Temple and Lehmann bounds for a potential that changes its power in the p wave

In the continuum in three dimensions, H = −∇² + V(r) (ħ = 1, mass ½), with V(r) = 30r⁴/(1 + r²). Bound the lowest level E with ℓ = 1, using N-term polynomials in r times r² e^(−3.5r) or in r² times r² e^(−2r²) as reduced radial functions. Errors are relative to the kinetic energy.

Bounds are rounded outwards (lower ones down, upper ones up). Errors and the gap come from the printed numbers; errors marked "under" are worst cases, rounded up.

Temple's bound, E ≥ ⟨H⟩ − σ²/(ρ − ⟨H⟩) with σ² = ⟨H²⟩ − ⟨H⟩², follows from (H − E)(H − ρ) ≥ 0. It needs a ρ above ⟨H⟩ and no higher than the rest of this sector's spectrum. Interval arithmetic shows V ≥ −7.2 + 22.1841r². That harmonic potential, a constant plus b²r² with b = 4.71, adds b(4n + 5) to that constant for n nodes. It therefore has its second level at −7.2 + 4.71·9 ≈ 35.19, so take ρ = 35.19. For reference, node counting gives 18.0307220 < E < 18.0307222, with a kinetic energy near 11.0. The tables give the N-term Ritz upper bound, that state's variance and Temple bound, and Lehmann's lower bound. Brackets give errors from the middle of the node count's interval.

For u = r² e^(−3.5r), Hu/u = 14/r − 12.25 + 30r⁴/(1 + r²). ⟨1/r⟩ = 7/4 = 1.75 and ⟨r⁴/(1 + r²)⟩ ≈ 0.287856, so ⟨H⟩ ≈ 20.8857. The square is 196/r² − 343/r + 150.0625 + 840r³/(1 + r²) − 735r⁴/(1 + r²) + 900r⁸/(1 + r²)², so ⟨H²⟩ ≈ 800.3 − 600.3 + 150.1 + 240.2 − 211.6 + 232.8 ≈ 611.5 and σ² ≈ 175.3. Temple subtracts 175.3/14.30 ≈ 12.26.
With u normalized and ru added, the matrices of 1, H and H² are S ≈ [[1, 0.714286], [0.714286, 0.612245]], H ≈ [[20.8857, 15.04], [15.04, 15.8556]] and G ≈ [[611.536, 422.913], [422.913, 627.286]]. From the unrounded entries, Ritz's equation is λ² − 70.1394λ + 1028.55 ≈ 0. Lehmann's bound, the best Temple bound in the span, is the root below ρ of det(G − ρH − λ(H − ρS)), here λ² − 118.617λ + 967.072 ≈ 0.
N | Ritz | its σ² | its Temple bound | Lehmann
1 | 20.9 (26%) | 175 | 8.6 (86%) | 8.6 (86%)
2 | 20.9 (26%) | 177.2 | 8.4 (88%) | 8.8 (84%)
3 | 18.80 (7.0%) | 65.6 | 14.7 (30%) | 16.1 (18%)
4 | 18.31 (2.5%) | 38.7 | 16.0 (18%) | 17.17 (7.8%)
6 | 18.116 (0.78%) | 15.28 | 17.22 (7.4%) | 17.71 (2.9%)
8 | 18.057 (0.24%) | 6.79 | 17.66 (3.4%) | 17.89 (1.3%)
At N = 8 (1.4 s), the Ritz state's innermost 1% of probability carries 60% of σ², and its outermost 1% carries 24%.

For u = r² e^(−2r²), Hu/u = 20 − 16r² + 30r⁴/(1 + r²). ⟨r²⟩ = 5/8 = 0.625 and ⟨r⁴/(1 + r²)⟩ ≈ 0.27255413, so ⟨H⟩ ≈ 18.176624. The square is 400 − 640r² + 256r⁴ + 1200r⁴/(1 + r²) − 960r⁶/(1 + r²) + 900r⁸/(1 + r²)², so ⟨H²⟩ ≈ 400.00000 − 400.00000 + 140.00000 + 327.06496 − 263.34803 + 130.59967 ≈ 334.3166 and σ² ≈ 3.9269. Temple subtracts 3.9269/17.013 ≈ 0.2308.
Adding r²u gives S ≈ [[1, 0.625], [0.625, 0.546875]], H ≈ [[18.1766, 11.9796], [11.9796, 13.8212]] and G ≈ [[334.317, 245.538], [245.538, 406.819]]. From the unrounded entries, Ritz's equation is λ² − 56.23657λ + 689.3472 ≈ 0. Lehmann's is λ² − 64.42622λ + 835.8251 ≈ 0.
N | Ritz | its σ² | its Temple bound | Lehmann
1 | 18.1767 (1.3%) | 3.927 | 17.945 (0.78%) | 17.945 (0.78%)
2 | 18.054 (0.21%) | 0.915 | 18.000 (0.28%) | 18.005 (0.23%)
3 | 18.0390 (0.075%) | 0.470 | 18.011 (0.18%) | 18.012 (0.17%)
4 | 18.0318 (0.0098%) | 0.0807 | 18.0270 (0.034%) | 18.0273 (0.031%)
6 | 18.0307286 (0.000059%) | 0.000763 | 18.030684 (0.00035%) | 18.030685 (0.00034%)
8 | 18.030722142 (under 2×10⁻⁶%) | 5.47×10⁻⁶ | 18.03072182 (under 4×10⁻⁶%) | 18.03072183 (under 4×10⁻⁶%)
At N = 8 (1.5 s), the Ritz state's innermost 1% of probability carries 9% of σ², and its outermost 1% carries 62%.

With ρ = 35.19, the tables give at best 18.03072183 ≤ E ≤ 18.030722142, a gap of 2.8×10⁻⁶%.